The 1sσ level of an electron and the charges 3 and −2 at R = 6 bohr

An electron in ℝ³ has H = −½Δ − 3/r_A + 2/r_B in atomic units, with A and B fixed 6 apart. In ξ = (r_A+r_B)/6 and η = (r_B−r_A)/6, 1sσ has axial angular momentum m = 0, no node in ξ and no node in η. We enclose the 1sσ eigenvalue E.

Bounds are rounded outwards (lower ones down, upper ones up). Gaps and percentages come from the printed numbers, unless stated otherwise.

At R = 0 the level is the 1s state of charge 1, at −1/2. At large R, 1sσ becomes A's n = 1 parabolic state with n₁ = 0, n₂ = 0, at −9/2. The multipole series −9/2 + 2/R estimates −4.166667, without proof.

With E = −(1/18)p², 2r_Ar_B(H−E) splits into
X = −∂(ξ²−1)∂ + p²(ξ²−1) − 6ξ on ξ > 1 and Y = −∂(1−η²)∂ + p²(1−η²) − 30η on |η| < 1.
Let α be X's lowest eigenvalue, and β Y's lowest. Both grow with p, and they cancel at the p of 1sσ. So any p and λ with α ≥ λ ≥ −β prove E ≥ −(1/18)p², and the reverse inequalities prove the reverse.

For a lower bound take p = 8.7 and λ = 12, and put ν = 6/2p = 10/29 and x = 17.4(ξ−1). Expand in Laguerre functions, f = e^(−x/2) Σ cₖLₖ(x). X is the diagonal 34.8(k+1/2) − ν(ν−1) − 6, plus D†D with D = x d/dx + x/2 + 19/29. D†D is a sum of squares that link neighbouring k. Dropping the squares that reach k ≥ 2 can only lower X − 12. It leaves a diagonal tail ≥ 69.2 and this form, exact in the proof and rounded here:
−0.3741c₀² + 34.43c₁² + (−0.6552c₀ + c₁)².
Gaussian elimination, here and below on the exact form, gives the pivots 0.0552 (c₀), 27.6 (c₁). Each negative one counts an eigenvalue under λ, and with no negative pivot, α ≥ 12.

On series Σ (2l+1)uₗPₗ(η) of Legendre polynomials, Y + 12 has the form Σ [(2l+1)(l²+l−18)uₗ² + 30(l+1)(uₗ−uₗ₊₁)² + 75.69(l+1)(l+2)(uₗ−uₗ₊₂)²/(2l+3)]. Dropping the squares that reach l ≥ 10 leaves a tail ≥ 92 and this symmetric 10×10 band matrix:
l | diagonal | to l+1 | to l+2 | pivot
0 | 62.46 | −30 | −50.46 | 62.5
1 | 132.8 | −60 | −90.83 | 118
2 | 270.2 | −90 | −129.8 | 170
3 | 427.0 | −120 | −168.2 | 216
4 | 624.2 | −150 | −206.4 | 262
5 | 874.7 | −180 | −244.5 | 315
6 | 1191 | −210 | −282.6 | 404
7 | 1585 | −240 | −320.6 | 636
8 | 1711 | −270 | – | 893
9 | 1959 | – | – | 1412
With no negative pivot, β ≥ −12 and E ≥ −(1/18)(8.7)² ≥ −4.205.

For an upper bound keep every square, but set the coefficients with k ≥ 2 or l ≥ 10 to zero, which can only raise α and β. At p = 8.65, λ = 11.95 and ν = 60/173, X − 11.95 gives
−0.4235c₀² + 34.18c₁² + (−0.6532c₀ + c₁)² + (−1.653c₁)²,
which is about −0.65 at (c₀, c₁) = (32, 1), so α < 11.95. Y + 11.95 gives Σ [(2l+1)(l²+l−18.05)uₗ² + 30(l+1)(uₗ−uₗ₊₁)² + 74.8225(l+1)(l+2)(uₗ−uₗ₊₂)²/(2l+3)], which is about −49 at (u₀, u₁, u₂, u₃, u₄, u₅, u₆, u₇, u₈, u₉) = (50, 45, 35, 25, 16, 9, 5, 2, 1, 0). So β < −11.95 and E < −4.156.

Keeping N Laguerre and L Legendre terms, and tuning p, gives these bounds on E. The spreads are the distances between the two bounds on α, and on β, at the true p.
N | L | α spread | β spread | lower | upper | gap/(−E) | time
0 | 0 | – | – | −17.9 | none | – | 4 ms
2 | 2 | 0.0009 | 50 | −15.8 | −1.2 | 350% | 6 ms
2 | 4 | 0.0009 | 18 | −10.9 | −3.0 | 190% | 7 ms
2 | 6 | 0.0009 | 5 | −5.79 | −3.92 | 45% | 6 ms
2 | 8 | 0.0009 | 0.5 | −4.29 | −4.14 | 3.6% | 7 ms
2 | 10 | 0.0009 | 0.02 | −4.1723 | −4.1659 | 0.15% | 7 ms
2 | 12 | 0.0009 | 0.0006 | −4.16710 | −4.16672 | 0.0091% | 8 ms
3 | 14 | 4×10⁻⁶ | 8×10⁻⁶ | −4.1667558 | −4.1667528 | 7.2×10⁻⁵% | 8 ms
4 | 16 | 3×10⁻⁸ | 6×10⁻⁸ | −4.166753096 | −4.166753072 | 5.8×10⁻⁷% | 8 ms
The first row, with no squares, solves 2p + 3/p − 9/p² = 36. With long cuts but one whole group of squares omitted, the bound is −10.9 without p²(1−η²) (162% too low), −4.60 without 30(1−η) (10% too low) and −4.28 without D†D (2.7% too low). The estimate −4.166667 was 0.0021% too high.

Uncertified, the eigenfunctions of X and Y for 1sσ have ⟨ξ⟩ = 1.056, ⟨ξ²⟩ = 1.118, ⟨η⟩ = 0.945 and ⟨η²⟩ = 0.895. So ⟨1/r_A⟩ = (1/3)(1.056 + 0.945)/(1.118 − 0.895) = 2.99, ⟨1/r_B⟩ = (1/3)(1.056 − 0.945)/(1.118 − 0.895) = 0.166. Their unrounded values give ⟨−½Δ⟩ = 4.50 and, by the virial theorem, dE/dR = −0.055.

Changing the number of η nodes from 0, cuts that reach a gap of 0.01% before rounding give:
level | ξ, η nodes | p | N | L | E
1sσ | 0, 0 | 8.7 | 2 | 12 | [−4.1671, −4.1667]
2pσ | 0, 1 | 3.6 | 2 | 11 | [−0.73636, −0.73633]
3dσ | 0, 2 | 1.2 | 3 | 11 | [−0.076317, −0.076313]
4fσ | 0, 3 | 0.66 | 5 | 11 | [−0.023901, −0.023899]
5gσ | 0, 4 | 0.53 | 6 | 11 | [−0.015822, −0.015821]